A massless particle in a harmonic trap with a Gaussian plug: local-energy bounds for a nonlocal operator

In the continuum in three dimensions (ħ = c = 1), H = |p| + V(r), where |p| = √(−∇²) and V = r²/2 + 20e^(−0.5r²). Bound the lowest level E for ℓ = 0, ℓ = 1 and ℓ = 3. Gaps are relative to the kinetic energy.

Bounds are rounded outwards (lower ones down, upper ones up). Gaps come from the printed numbers.

Dividing out r^ℓ turns each sector into the radial problem in D = 3 + 2ℓ dimensions. The kernel of |p| is negative off the diagonal, so Barta's inequality survives: E ≥ inf L, with L = V + (|p|ψ)/ψ, for any positive ψ. Take ψ = z^h Q(z), with z = a²/(a² + r²), h = (D + 1)/2 and a polynomial Q. Since z^h is the Poisson kernel, |p| acts on it by a derivative in a, and further derivatives give |p|z^(h+j) = z^h Tⱼ(z)/a, with T₀ = 2hz − 1 and Tⱼ₊₁ = Tⱼ + [Tⱼ/2 − (1 − z)(hTⱼ + zTⱼ′)]/(h + j). For each number of terms, a is chosen anew and linear programs choose Q, which is rounded to integers, and interval arithmetic proves each infimum. The tables show L at a few radii, the Ritz upper bound from the same functions, and the gap between the two bounds.

For ℓ = 0, D = 3, and the recursion starts with T₀ = −1 + 4z, T₁ = −1/4 − 2z + 6z², T₂ = −1/8 − z/2 − 3z² + 8z³ and T₃ = −5/64 − z/4 − 3z²/4 − 4z³ + 10z⁴.
- a = 4 and Q = 1 give L = V + (−1 + 4z)/4 ≥ 4.47, tightest at r ≈ 2.5. This ψ has ⟨|p|⟩ = 3/8 and ⟨V⟩ ≈ 10.276.
- a = 1.5 and Q = 3 − 9z + 7z² give L = V + (−13 + 212z − 600z² + 448z³)/(12Q) ≥ 4.7, tightest at r ≈ 2.5.
- a = 2 and Q = 1 + 26190z − 69743z² + 47112z³ give L = V + (−6045 − 117130z + 1324140z² − 2985568z³ + 1884480z⁴)/(8Q) ≥ 4.8, tightest at r ≈ 1.2 and 2.5.
- a = 2.5 and Q = 85 − 1011z + 4425z² − 8624z³ + 7682z⁴ − 2556z⁵ give L ≥ 5.16, tightest at r ≈ 2.6.
- With two terms the search removed under 15% of the error, so no bound is listed.
terms | L(0.5) | L(1.5) | L(3) | L(6) | L(15) | lower | upper | gap | lower bound's time
1 | 18.51 | 8.24 | 5.11 | 18.06 | 112.3 | 4.47 | 10.651 | 629% | 9 ms
3 | 20.46 | 7.285 | 5.228 | 17.92 | 112.2 | 4.7 | 7.2320 | 258% | 0.2 s
4 | 20.47 | 6.445 | 5.305 | 17.54 | 110.3 | 4.8 | 5.9673 | 119% | 0.3 s
6 | 19.08 | 5.464 | 5.419 | 18.05 | 112.5 | 5.16 | 5.6573 | 51% | 4.1 s
With up to eight terms Ritz reaches 5.5095, which leaves a gap of 36% of the kinetic energy, itself about 0.982.

For ℓ = 1, D = 5, and the recursion starts with T₀ = −1 + 6z, T₁ = −1/6 − 2z + 8z², T₂ = −1/16 − 3z/8 − 3z² + 10z³ and T₃ = −1/32 − 3z/20 − 3z²/5 − 4z³ + 12z⁴.
- a = 3 and Q = 1 give L = V + (−1 + 6z)/3 ≥ 4.85, tightest at r ≈ 2.5. This ψ has ⟨|p|⟩ = 5/6 and ⟨V⟩ ≈ 7.0196.
- a = 1.5 and Q = 4 − 13z + 11z² give L = V + (−121 + 2202z − 6576z² + 5280z³)/(72Q) ≥ 5.03, tightest at r ≈ 2.6.
- a = 2 and Q = 1 + 29534z − 84878z² + 62037z³ give L = V + (−747415 − 17538384z + 217768224z² − 526525440z³ + 357333120z⁴)/(960Q) ≥ 5.13, tightest at r ≈ 1.4 and 2.6.
- a = 2.5 and Q = 87 − 976z + 4092z² − 7817z³ + 6916z⁴ − 2301z⁵ give L ≥ 5.45, tightest at r ≈ 2.6.
- With two terms the search removed under 15% of the error, so no bound is listed.
terms | L(0.5) | L(1.5) | L(3) | L(6) | L(15) | lower | upper | gap | lower bound's time
1 | 19.39 | 8.88 | 5.39 | 18.07 | 112.2 | 4.85 | 7.853 | 244% | 6 ms
3 | 22.18 | 7.40 | 5.47 | 17.94 | 112.1 | 5.03 | 6.610 | 128% | 0.1 s
4 | 21.88 | 5.40 | 5.57 | 17.61 | 110.4 | 5.13 | 6.037 | 74% | 0.2 s
6 | 19.53 | 5.90 | 5.61 | 18.42 | 112.5 | 5.45 | 5.794 | 28% | 4.0 s
With up to eight terms Ritz reaches 5.702, which leaves a gap of 20% of the kinetic energy, itself about 1.23.

For ℓ = 3, D = 9, and the recursion starts with T₀ = −1 + 10z, T₁ = −1/10 − 2z + 12z², T₂ = −1/40 − z/4 − 3z² + 14z³ and T₃ = −1/112 − z/14 − 3z²/7 − 4z³ + 16z⁴.
- a = 3 and Q = 1 give L = V + (−1 + 10z)/3 ≥ 5.62, tightest at r ≈ 2.6. This ψ has ⟨|p|⟩ = 3/2 and ⟨V⟩ ≈ 5.9587.
- a = 2 and Q = 7 − 21z + 16z² give L = V + (−53 + 1080z − 3000z² + 2240z³)/(20Q) ≥ 5.79, tightest at r ≈ 2.6.
- a = 2 and Q = 1 + 37323z − 118855z² + 96522z³ give L = V + (−227322 − 7254335z + 106830420z² − 287008120z³ + 216209280z⁴)/(280Q) ≥ 5.85, tightest at r ≈ 1.6 and 2.6.
- a = 2.5 and Q = 65 − 713z + 2951z² − 5661z³ + 5082z⁴ − 1723z⁵ give L ≥ 6.1, tightest at r ≈ 2.7.
- With two terms the search removed under 15% of the error, so no bound is listed.
terms | L(0.5) | L(1.5) | L(3) | L(6) | L(15) | lower | upper | gap | lower bound's time
1 | 20.68 | 9.95 | 6.06 | 18.33 | 112.3 | 5.62 | 7.459 | 99.9% | 6 ms
3 | 23.94 | 6.12 | 6.20 | 18.27 | 112.2 | 5.79 | 6.876 | 59% | 0.2 s
4 | 23.99 | 7.08 | 6.17 | 17.80 | 110.6 | 5.85 | 6.529 | 37% | 0.3 s
6 | 20.33 | 8.75 | 6.18 | 18.79 | 112.5 | 6.1 | 6.303 | 11% | 3.7 s
With up to eight terms Ritz reaches 6.262, which leaves a gap of 8.8% of the kinetic energy, itself about 1.84.

These bounds don't separate ℓ = 0 from ℓ = 1.